Choosing N-representability conditions beyond P, Q and G: two empty orbitals and four lone pairs of NS⁺ at 2.50 Å

NS⁺, with its nuclei 2.50 Å apart along z. We keep 8 electrons in 6 localized RHF/cc-pVDZ orbitals, and freeze the other 14. Filled in the mean field: 1 = s(N), 2 = s(S), 3 = px(S), 4 = py(S). Empty: 5 = px(N), 6 = py(N).

H = Σ h_pq E_pq + ½ Σ (pq|rs)(E_pq E_rs − δ_qr E_ps), where E_pq = a_p†a_q + b_p†b_q, and a and b annihilate up and down electrons. Our bounds are for this finite model, defined by these rounded integrals, with h_pq = h_qp, (pq|rs) = (qp|rs) = (rs|pq) and all others zero. All energies are in millihartree.
h11 = −3534, h22 = −3730, h33 = −3127, h44 = −3127, h55 = −3002, h66 = −3002, h12 = −19, h35 = 53, h46 = 53
(11|11) = 710, (11|22) = 213, (11|33) = 258, (11|44) = 258, (11|55) = 639, (11|66) = 639, (22|22) = 536, (22|33) = 452, (22|44) = 452, (22|55) = 239, (22|66) = 239, (33|33) = 424, (33|44) = 382, (33|55) = 280, (33|66) = 266, (44|44) = 424, (44|55) = 266, (44|66) = 280, (55|55) = 624, (55|66) = 564, (66|66) = 624
(12|12) = 1, (13|13) = 15, (14|14) = 15, (15|15) = 125, (16|16) = 125, (23|23) = 94, (24|24) = 94, (25|25) = 13, (26|26) = 13, (34|34) = 21, (35|35) = 78, (36|36) = 6, (45|45) = 6, (46|46) = 78, (56|56) = 30
(11|12) = −1, (11|35) = 147, (11|46) = 147, (22|12) = −3, (22|35) = −91, (22|46) = −91, (33|12) = −2, (33|35) = −63, (33|46) = −50, (44|12) = −2, (44|35) = −50, (44|46) = −63, (55|12) = −1, (55|35) = 131, (55|46) = 114, (66|12) = −1, (66|35) = 114, (66|46) = 131
(12|35) = 1, (12|46) = 1, (13|15) = 43, (13|23) = 1, (13|25) = −1, (14|16) = 43, (14|24) = 1, (14|26) = −1, (15|23) = 6, (15|25) = −4, (16|24) = 6, (16|26) = −4, (23|25) = −35, (24|26) = −35, (34|36) = −6, (34|45) = −6, (34|56) = 7, (35|46) = 66, (36|45) = 6, (36|56) = 9, (45|56) = 9

How cheaply can we bound the energy E of the lowest singlet to within 0.1? The variational 2-RDM (two-electron reduced density matrix) lower bound, or bootstrap, is a semidefinite program. Its unknowns are the one- and two-body moments (expectation values), and it minimizes ⟨H⟩ under conditions that the true state meets. The moments that it finds, the minimizer, need not be those of any state. They can be taken real, and averaged over spin rotations and the changes of orbitals' signs that leave H unchanged. We start with the sum rules ⟨N⟩ = 8, ⟨E_pq N⟩ = 8⟨E_pq⟩ and ⟨S²⟩ = 0, and with ⟨O†O⟩ ≥ 0 for every O that removes two electrons (the P condition), adds two (Q) or moves one (G). At each step we try further conditions, going on to larger ones, up to a limit, if none gains much. We shortlist them by their results, and from that list keep the cheapest that meets the target, or else the cheapest that gains at least nine tenths as much as the best.

For orbital 1, say, α1 = a1†a1, β1 = b1†b1, α1′ = 1 − α1, n1 = E11, m1 = 2 − n1, S1 is its spin, and z1 and s1 project on zero and single occupation. A configuration lists the number of electrons in each orbital. The upper bound comes from a trial state, here the lowest singlet eigenvector, at −17487.488. Its main configurations, with their weights rounded down, are 222200 56.7%, 221111 14.0%, 221210 7.9%, 222101 7.9%, 220220 3.8%, 222002 3.8%. Numbers are computed in floating point unless they are called proved. Proved bounds are rounded outwards. Unproved energies and gains can be off by 1 in their last digit, as we round them so that they add up. Working uses the printed numbers, an expectation value given without working uses the unrounded moments, and a 0 may be a small number rounded.

Step 1. P, Q and G give −17489.947, which leaves a gap of 2.459. We show a few of the moments, rounded, in units of 10⁻⁴. We mostly pick ones that differ a lot from the trial state's, or that a test below depends on.
moment | meaning | trial state | minimizer
z1 | s(N) empty | 167 | 208
S1·S3 | spin correlation of s(N) and px(S) | 0 | −55
S1·S4 | spin correlation of s(N) and py(S) | 0 | −55
S1·S5 | spin correlation of s(N) and px(N) | 0 | 53
S1·S6 | spin correlation of s(N) and py(N) | 0 | 53
E51² | a pair from s(N) to px(N) | −1425 | −1608
E61² | a pair from s(N) to py(N) | −1425 | −1608
Against the trial state, the minimizer changes the terms of H that move no electrons by +0.30. Among the others, it saves most on moving a pair from s(N) to px(N) (−2.29), then a pair from s(N) to py(N) (−2.29), then two electrons from px(S) and py(S) to px(N) and py(N) (−1.02).

To find the numbered tests, we scan thousands of simple inequalities at the minimizer, and pick a few that it breaks, favouring short ones with a large estimated gain.

(1) The spin of s(N) can't pair fully with px(S) and py(S) at once. They have spin j ≤ 1, and its product with a spin ½ is at least −(j + 1)/2. So S1·(S3 + S4) ≥ −s1.
⟨s1 + S1·S3 + S1·S4⟩ = 5 + (−55) + (−55) = −105, which is impossible. The trial state gives 1.3.

(2) The spin of px(N) can couple to s(N) only while that holds one electron, and S1·S5 is −¾ in a singlet and ¼ in a triplet. So S1·S5 ≤ ¼ s1.
⟨¼ s1 − S1·S5⟩ = ¼(5) − 53 ≈ −52, which is impossible. The trial state gives 0.3.

Erdahl's T1 condition is ⟨O†O + OO†⟩ ≥ 0 for any sum O of products of three annihilators. The three-body terms cancel. T2 is like T1, but for products of a creator followed by two annihilators. Braces limit O to some orbitals. Three sets in braces give the orbitals for each of O's three factors. Doublet or quartet limits O to that spin. We can ask that a few orbitals have a positive reduced density matrix, with only the electron numbers and spins that the other orbitals can complete. Its higher moments are new unknowns, shared with any other condition on those orbitals. A triangle inequality says that the probabilities of an occupation pattern on three spin orbitals and of its opposite have a nonnegative sum.
A condition's cost is its number of Lagrange multipliers: one for an equation or inequality, and r(r + 1)/2 for each spin block with r rows, which makes 2034 for P, Q and G. Its least eigenvalue is that of its matrix at the current minimizer, in the moments' units, with a row for each distinct product of operators. Its gain is the rise in the bound when we add it and solve again. A density matrix has a row for each allowed state. Higher moments are chosen to make the least eigenvalue as large as possible, even where kept conditions share them.
To search for good orbitals for a type of condition, we estimate the gains of many choices, solve with up to three of the most promising, and list the best. Other candidates may just take the orbitals of a numbered test. In all we solve with 15 conditions, and list 10.
condition | cost | least eigenvalue | gain
(2) alone | 1 | – | 0.888
(1) alone | 1 | – | 1.975
quartet T2 on {1}†{1,4,5}{3,4,5} | 21 | −42 | 2.061
(2) for every choice of orbitals | 30 | – | 1.939
T2 on {1,5} | 39 | −69 | 0.869
T2 on {1}†{1}{3,4,5,6} | 46 | −85 | 2.147
density matrix of {1,5,6} | 91 | −12 | 2.006
density matrix of {1,3,4} | 91 | −6.3 | 1.975
T1 on {1,4,5,6} | 220 | −74 | 0.632
all triangle inequalities | 440 | −34 | 1.793
We keep (1) alone, and the gap falls to 0.484.

Step 2.
moment | meaning | trial state | minimizer
m4n5 | holes in py(S) times electrons in px(N) | 2298 | 2208
S3·S6 | spin correlation of px(S) and py(N) | 28 | −3
S4·S5 | spin correlation of py(S) and px(N) | 28 | −3
E34E65 | electrons from py(S) to px(S) and from px(N) to py(N) | −2513 | −2643
E61E14 | electrons from s(N) to py(N) and from py(S) to s(N) | 27 | −28

(3) This tests the amplitude for moving an electron from py(S) to py(N) with the T1 operators u = b1a5a6, v = b1a4a5 and w = b1a3a4, writing (u,v) for ⟨u†v + vu†⟩.
(u,u) = ⟨β1α5α6 + β1′α5′α6′⟩ = ⟨β1′ − β1′α5 − β1′α6 + α5α6⟩ = 178 − 118 − 118 + 581 = 523
(v,v) = ⟨β1α4α5 + β1′α4′α5′⟩ = ⟨α5 + β1′α4′ − β1′α5 − α4′α5⟩ = 1893 + 30 − 118 − 553 = 1252
(w,w) = ⟨β1α3α4 + β1′α3′α4′⟩ = ⟨1 − β1′ − α3′ − α4′ + β1′α3′ + β1′α4′ + α3′α4′⟩ = 10000 − 178 − 1803 − 1803 + 30 + 30 + 526 = 6802
(u,v) = ⟨a6†a4β1′ − a6†a4α5⟩ = 18 − (−767) = 785
(u,w) = ⟨a5†a6†a4a3⟩ = −931
(v,w) = ⟨−a5†a3 + a5†a3β1′ + a5†a3α4′⟩ = −(−204) + 18 + (−769) = −547
For O = 12u − 7v + w, (O,O) = 144(523) + 49(1252) + 6802 − 168(785) + 24(−931) − 14(−547) = −3104, which is impossible. The trial state gives 79.

(4) X = β4′ + α5 − α3′ takes integer values, so X(X − 1) ≥ 0.
⟨½X(X − 1)⟩ = ⟨α3′ − α3′β4′ − α3′α5 + β4′α5⟩ = 1803 − 555 − 1803 + 551 = −4, which is impossible. The trial state gives 25.3. Mixing in 4/29.3 ≈ 14% of the trial state would repair it, so alone it can close at most that much of the gap.

We solve with 17 conditions, and list 9.
condition | cost | least eigenvalue | gain
(3) alone | 1 | – | 0.139
(4) alone | 1 | – | 0.001
T2 on {1,2} | 39 | 0.23 | 0.000
quartet T2 on {1}†{1,4,5,6}{3,4,5,6} | 55 | −13 | 0.148
(4) for every choice of orbitals | 60 | – | 0.003
density matrix of {1,4,6} | 91 | −5.0 | 0.114
quartet T1 | 210 | 0 | 0.000
T1 on {1,4,5,6} | 220 | −16 | 0.009
all triangle inequalities | 440 | −3.8 | 0.003
The last addition has cut the gain of T1 on {1,4,5,6} from 0.632 to 0.009. We keep (3) alone, and the gap falls to 0.345.

Step 3.
moment | meaning | trial state | minimizer
m3 | holes in px(S) | 3605 | 3534
z1 | s(N) empty | 167 | 172
S3·S5 | spin correlation of px(S) and px(N) | −1809 | −1747
S5·S6 | spin correlation of px(N) and py(N) | −29 | −58
E51² | a pair from s(N) to px(N) | −1425 | −1493

(5) W = S1·S3 − S1·S6 vanishes unless s(N) has an unpaired electron. If only orbital 3 has one too, W ≥ −¾, and if only 6 has, W ≥ −¼. If both have, W is 0 in the quartet and ±½√3 in the doublets. So, rounding down, W ≥ −⅞ s1.
⟨⅞ s1 + S1·S3 − S1·S6⟩ = ⅞(2) + (−1) − 5 = −4.25, which is impossible. The trial state gives 1.1. So alone it can close at most 4.25/5.35 ≈ 79% of the gap.

(6) This tests the amplitude for moving two electrons from py(S) and px(N) to px(S) and py(N) with the T1 operators u = a3a5b5, v = a3a6b6, w = a4a5b6 and x = a1b1a3.
(u,u) = ⟨α3α5β5 + α3′α5′β5′⟩ = ⟨α3′ − α3′α5 − α3′β5 + α5β5⟩ = 61
(v,v) = ⟨α3α6β6 + α3′α6′β6′⟩ = ⟨α3′ − α3′α6 − α3′β6 + α6β6⟩ = 1350
(w,w) = ⟨α4α5β6 + α4′α5′β6′⟩ = ⟨α4′ − α4′α5 − α4′β6 + α5β6⟩ = 1265
(x,x) = ⟨α1β1α3 + α1′β1′α3′⟩ = ⟨1 − α1′ − β1′ − α3′ + α1′β1′ + α1′α3′ + β1′α3′⟩ = 8103
(u,v) = ⟨a6†b6†b5a5⟩ = 12
(u,w) = ⟨a4†b6†b5a3⟩ = −17
(u,x) = ⟨a5†b5†b1a1⟩ = −746
(v,w) = ⟨a3†a6†a5a4⟩ = −1251
(v,x) = ⟨a6†b6†b1a1⟩ = −717
(w,x) = 0
For O = 7u + 4v + 4w + x, (O,O) = 49(61) + 16(1350) + 16(1265) + 8103 + 56(12) + 56(−17) + 14(−746) + 32(−1251) + 8(−717) + 8(0) = −3560, which is impossible. The trial state gives 1637.

T2′ extends T2 by letting each of its two squares add its own single annihilators, on any of the same orbitals, to O.
We solve with 27 conditions, and list 12. From a long list like this one we also drop some at random, but never the best of all.
condition | cost | least eigenvalue | gain
(5) alone | 1 | – | 0.005
(6) with any coefficients | 10 | −44 | 0.016
quartet T2 on {1}†{1,4,5,6}{3,4,5,6} | 55 | −5.0 | 0.020
T2 on {1,2}†{1}{3,5,6} | 99 | −5.6 | 0.038
(5) for every choice of orbitals | 120 | – | 0.005
quartet T1 | 210 | 0 | 0.000
T2′ on {1,3,5} | 606 | −21 | 0.026
T1 on {1,5,6}{3,4,6}{1,4,5,6} | 616 | −53 | 0.058
T2 on {1,3,5}†{1,5}{2,3,5} | 681 | −21 | 0.035
T1 on {1,3,4,5,6} | 875 | −56 | 0.060
density matrices of {1,2,3,5} and {3,4,5,6} | 1014 | −2.8 | 0.212
quartet T2 on {1,3,4,5,6} | 1275 | −57 | 0.085
We keep the density matrices of {1,2,3,5} and {3,4,5,6}, and the gap falls to 0.133.

Step 4. The unit is now 10⁻⁵.
moment | meaning | trial state | minimizer
m1m4 | holes in s(N) times holes in py(S) | 1007 | 1202
m1n5 | holes in s(N) times electrons in px(N) | 4363 | 4606
S3·S5 | spin correlation of px(S) and px(N) | −18093 | −17993
E51² | a pair from s(N) to px(N) | −14250 | −14549
E61² | a pair from s(N) to py(N) | −14250 | −14557
Against the trial state, the minimizer changes the terms of H that move no electrons by −0.751. Among the others, it saves most on moving a pair from s(N) to py(N) (−0.384), then a pair from s(N) to px(N) (−0.375), then two electrons from py(S) and px(N) to px(S) and py(N) (−0.354).

We solve with 9 conditions, and list 4.
condition | cost | least eigenvalue | gain
T2 on {1,4,6} | 423 | −22 | 0.001
all triangle inequalities | 440 | 0.05 | 0.000
density matrix of {1,2,4,6} | 507 | −2.6 | 0.057
T1 on {1,3,4,5,6} | 875 | −0.17 | 0.000
We keep the density matrix of {1,2,4,6}, and the gap falls to 0.076.

These four additions cost 1523, and meet the target. Leaving out each addition in turn would lose 0.000, 0.000, 0.254 and 0.057. So (1), the costliest that the target can spare, could now be dropped, which would save 1 and leave a gap of 0.076. For comparison, P, Q and G would leave 0.281 with all of T1 at a cost of 2695, or 0.018 with all of T2′ at a cost of 30201.

For the conditions that we kept, the Lagrange multipliers write H as a constant plus terms with nonnegative expectation values (a sum-of-squares certificate, too long to print). Rounding them and the trial state, checking in exact arithmetic and rounding the result outwards proves −17487.564 ≤ E ≤ −17487.487.
Evaluating the certificate in the trial state shows where the remaining gap is, rounded so as to add up: 0.038 in P, 0.001 in Q, 0.031 in the density matrices of {1,2,3,5} and {3,4,5,6} and 0.006 in the density matrix of {1,2,4,6}. The other conditions have under 0.001 each.